Intermediate Hamiltonians for the Haken exciton potential in two dimensions

In the continuum in two dimensions, H = −½∇² + V(r) in atomic units, with V(r) = −(1 + 0.5(e^(−2r) + e^(−4r)))/r. Bound the lowest level E with |m| = 1 and with |m| = 2, by splitting off a solvable Coulomb Hamiltonian H₀ and projecting the rest on N functions. Errors, in brackets, are relative to the binding energy.

Bounds are rounded outwards (lower ones down, upper ones up), and the Sturmians' κ and Z in the safe direction. Errors come from the printed numbers.

Write H = H₀ + W with W > 0. By Cauchy–Schwarz, W ≥ Σ|i⟩(B⁻¹)ᵢⱼ⟨j| for any N functions, where Bᵢⱼ = ⟨i|1/W|j⟩. Bazley takes H₀'s lowest eigenstates, so the levels are bounded below by those of an N×N matrix, but capped at the first level of H₀ that is left out. Ritz's upper bound uses ⟨i|W|j⟩ in place of B⁻¹. Integrals and eigenvalues are enclosed in interval arithmetic, and errors are measured from the middle of a validated node count's interval. The tables give that matrix's lowest eigenvalue, the cap, and the resulting bounds.

For |m| = 1, −0.2448809 < E < −0.2448808, and the next level is between −0.08463 and −0.08462. The base potential −2/r leaves W = (1 − 0.5e^(−2r) − 0.5e^(−4r))/r. H₀'s levels begin −8/9, −0.32 and −8/49, and its first two reduced radial functions are r^(3/2) e^(−4r/3) and (1 − 8r/15)r^(3/2) e^(−4r/5). In the first, ⟨1/W⟩ ≈ 1.56169, whose inverse 0.640332 replaces ⟨W⟩ = 33336/42875 ≈ 0.777516. For N = 2, with normalized functions, B ≈ [[1.56169, −0.531568], [−0.531568, 4.50989]] and B⁻¹ ≈ [[0.667096, 0.0786287], [0.0786287, 0.231003]].
N | matrix's lowest | cap | lower | Ritz | lower, next level
1 | −0.24856 | −0.32 | −0.320 (31%) | −0.111 (55%) | −0.320 (278%)
2 | −0.2583 | −8/49 | −0.259 (5.8%) | −0.233 (4.9%) | −0.1633 (93%)
3 | −0.2579 | −8/81 | −0.258 (5.4%) | −0.2357 (3.7%) | −0.0988 (17%)
4 | −0.2576 | −8/121 | −0.258 (5.4%) | −0.2365 (3.4%) | −0.0877 (3.6%)
6 | −0.2574 | −8/225 | −0.258 (5.4%) | −0.2370 (3.2%) | −0.0877 (3.6%)
The cap sets the lower bound on E at N = 1.

The deeper base −5.2/r, tuned for N = 6, has the levels −1352/225, −2.1632 and −1352/1225. In its lowest state, ⟨1/W⟩ ≈ 0.1440974, whose inverse 6.93975 replaces ⟨W⟩ ≈ 8.87175. For N = 2, with normalized functions, B ≈ [[0.1440974, −0.04961854], [−0.04961854, 0.4142974]] and B⁻¹ ≈ [[7.23826, 0.866894], [0.866894, 2.51755]].
N | matrix's lowest | cap | lower | Ritz | lower, next level
1 | 0.931 | −2.1632 | −2.17 (786%) | 2.87 (1270%) | −2.17 (2460%)
2 | −0.1792 | −1352/1225 | −1.104 (351%) | −0.125 (49%) | −1.11 (1210%)
3 | −0.24690 | −1352/2025 | −0.668 (173%) | −0.2357 (3.7%) | −0.668 (689%)
4 | −0.24912 | −1352/3025 | −0.447 (83%) | −0.2413 (1.5%) | −0.447 (428%)
6 | −0.24913 | −1352/5625 | −0.2492 (1.8%) | −0.2413 (1.5%) | −0.241 (185%)
The cap sets the lower bound on E at N = 1, 2, 3 and 4.

Bound Coulomb states are not complete, but the Sturmians Sₙ, which are r^(3/2) e^(−κr) times Laguerre polynomials orthonormal in the weight 1/r, are. With a base −Z/r, they make H₀ + ½κ² diagonal, with entries κ(n + 1.5) − Z for n = 0, 1, …. Projecting W on Sₙ/r then proves E ≥ −½κ² if that diagonal plus B⁻¹ is positive, and no omitted entry is negative. Any Z ≥ 2 keeps W positive, and Z is taken about as large as the omitted entries allow. The Ritz column uses its own κ, at which −½κ² is its result. For N = 1, κ = 0.8 and Z = 2 give the entries −0.8 and 0, and B⁻¹ ≈ 0.929018 lifts the first to 0.13. For N = 2, κ = 0.7015 and Z = 2.45 give the entries −1.39775, −0.69625 and 0.00525. Then B ≈ [[0.71431444, 0.027618762], [0.027618762, 0.72445658]], and the sum [[0.00426031, −0.0534494], [−0.0534494, 0.686133]] has determinant 0.000066.
N | κ | Z | lower | Sturmian Ritz | time
1 | 0.8 | 2 | −0.320 (31%) | −0.2417 (1.3%) | 60 ms
2 | 0.7015 | 2.45 | −0.2461 (0.50%) | −0.2433 (0.65%) | 0.1 s
3 | 0.70037 | 3.1 | −0.24526 (0.15%) | −0.24409 (0.32%) | 0.1 s
4 | 0.70004 | 3.8 | −0.24503 (0.061%) | −0.24447 (0.17%) | 0.2 s
6 | 0.699868 | 5.2 | −0.244908 (0.011%) | −0.24476 (0.049%) | 0.4 s
From below, two Sturmians beat the best result with six bound states.

For |m| = 2, −0.080168144 < E < −0.080168143, and the next level is between −0.040892 and −0.040891. With the base −2/r, H₀'s levels begin −0.32, −8/49 and −8/81, and its first two reduced radial functions are r^(5/2) e^(−4r/5) and (1 − 8r/35)r^(5/2) e^(−4r/7). In the first, ⟨1/W⟩ ≈ 3.756916, whose inverse 0.266176 replaces ⟨W⟩ ≈ 0.316921. For N = 2, with normalized functions, B ≈ [[3.756916, −1.262324], [−1.262324, 8.252400]] and B⁻¹ ≈ [[0.280597, 0.0429214], [0.0429214, 0.127742]].
N | matrix's lowest | cap | lower | Ritz | lower, next level
1 | −0.05382 | −8/49 | −0.1633 (104%) | −0.0030 (96%) | −0.164 (301%)
2 | −0.080428 | −8/81 | −0.0988 (23%) | −0.07960 (0.71%) | −0.0988 (142%)
3 | −0.080497 | −8/121 | −0.08050 (0.41%) | −0.07980 (0.46%) | −0.0662 (62%)
4 | −0.080497 | −8/169 | −0.08050 (0.41%) | −0.07981 (0.45%) | −0.0474 (16%)
6 | −0.080496 | −8/289 | −0.08050 (0.41%) | −0.07983 (0.42%) | −0.04105 (0.39%)
The cap sets the lower bound on E at N = 1 and 2.

The deeper base −3.4/r, tuned for N = 6, has the levels −0.9248, −578/1225 and −578/2025. In its lowest state, ⟨1/W⟩ ≈ 0.923601, whose inverse 1.08272 replaces ⟨W⟩ ≈ 1.28536. For N = 2, with normalized functions, B ≈ [[0.923601, −0.308219], [−0.308219, 2.02333]] and B⁻¹ ≈ [[1.14071, 0.173767], [0.173767, 0.520705]].
N | matrix's lowest | cap | lower | Ritz | lower, next level
1 | 0.1579 | −578/1225 | −0.472 (489%) | 0.361 (550%) | −0.472 (1050%)
2 | −0.06041 | −578/2025 | −0.286 (257%) | −0.0500 (38%) | −0.286 (599%)
3 | −0.079341 | −578/3025 | −0.192 (139%) | −0.0785 (2.1%) | −0.192 (370%)
4 | −0.0801908 | −578/4225 | −0.1369 (71%) | −0.080127 (0.051%) | −0.1369 (235%)
6 | −0.0801954 | −0.08 | −0.080196 (0.035%) | −0.080136 (0.040%) | −0.0800 (96%)
The cap sets the lower bound on E at N = 1, 2, 3 and 4.

With Sturmians, the entries are κ(n + 2.5) − Z. For N = 1, κ = 0.572 and Z = 2 give the entries −0.57 and 0.002, and B⁻¹ ≈ 0.996315 lifts the first to 0.43. For N = 2, κ = 0.445 and Z = 2 give the entries −0.8875, −0.4425 and 0.0025. Then B ≈ [[1.001569, 0.002484490], [0.002484490, 1.004088]], and the sum [[0.110940, −0.00247051], [−0.00247051, 0.553435]] has determinant 0.061.
N | κ | Z | lower | Sturmian Ritz | time
1 | 0.572 | 2 | −0.1636 (104%) | −0.0801628 (0.0067%) | 40 ms
2 | 0.445 | 2 | −0.0991 (24%) | −0.0801643 (0.0048%) | 0.1 s
3 | 0.4004278 | 2.2 | −0.0801713 (0.0039%) | −0.0801652 (0.0037%) | 0.2 s
4 | 0.4004241 | 2.6 | −0.0801698 (0.0021%) | −0.0801659 (0.0028%) | 0.3 s
6 | 0.4004214 | 3.4 | −0.08016865 (0.00063%) | −0.0801669 (0.0016%) | 0.4 s
From below, three Sturmians beat the best result with six bound states.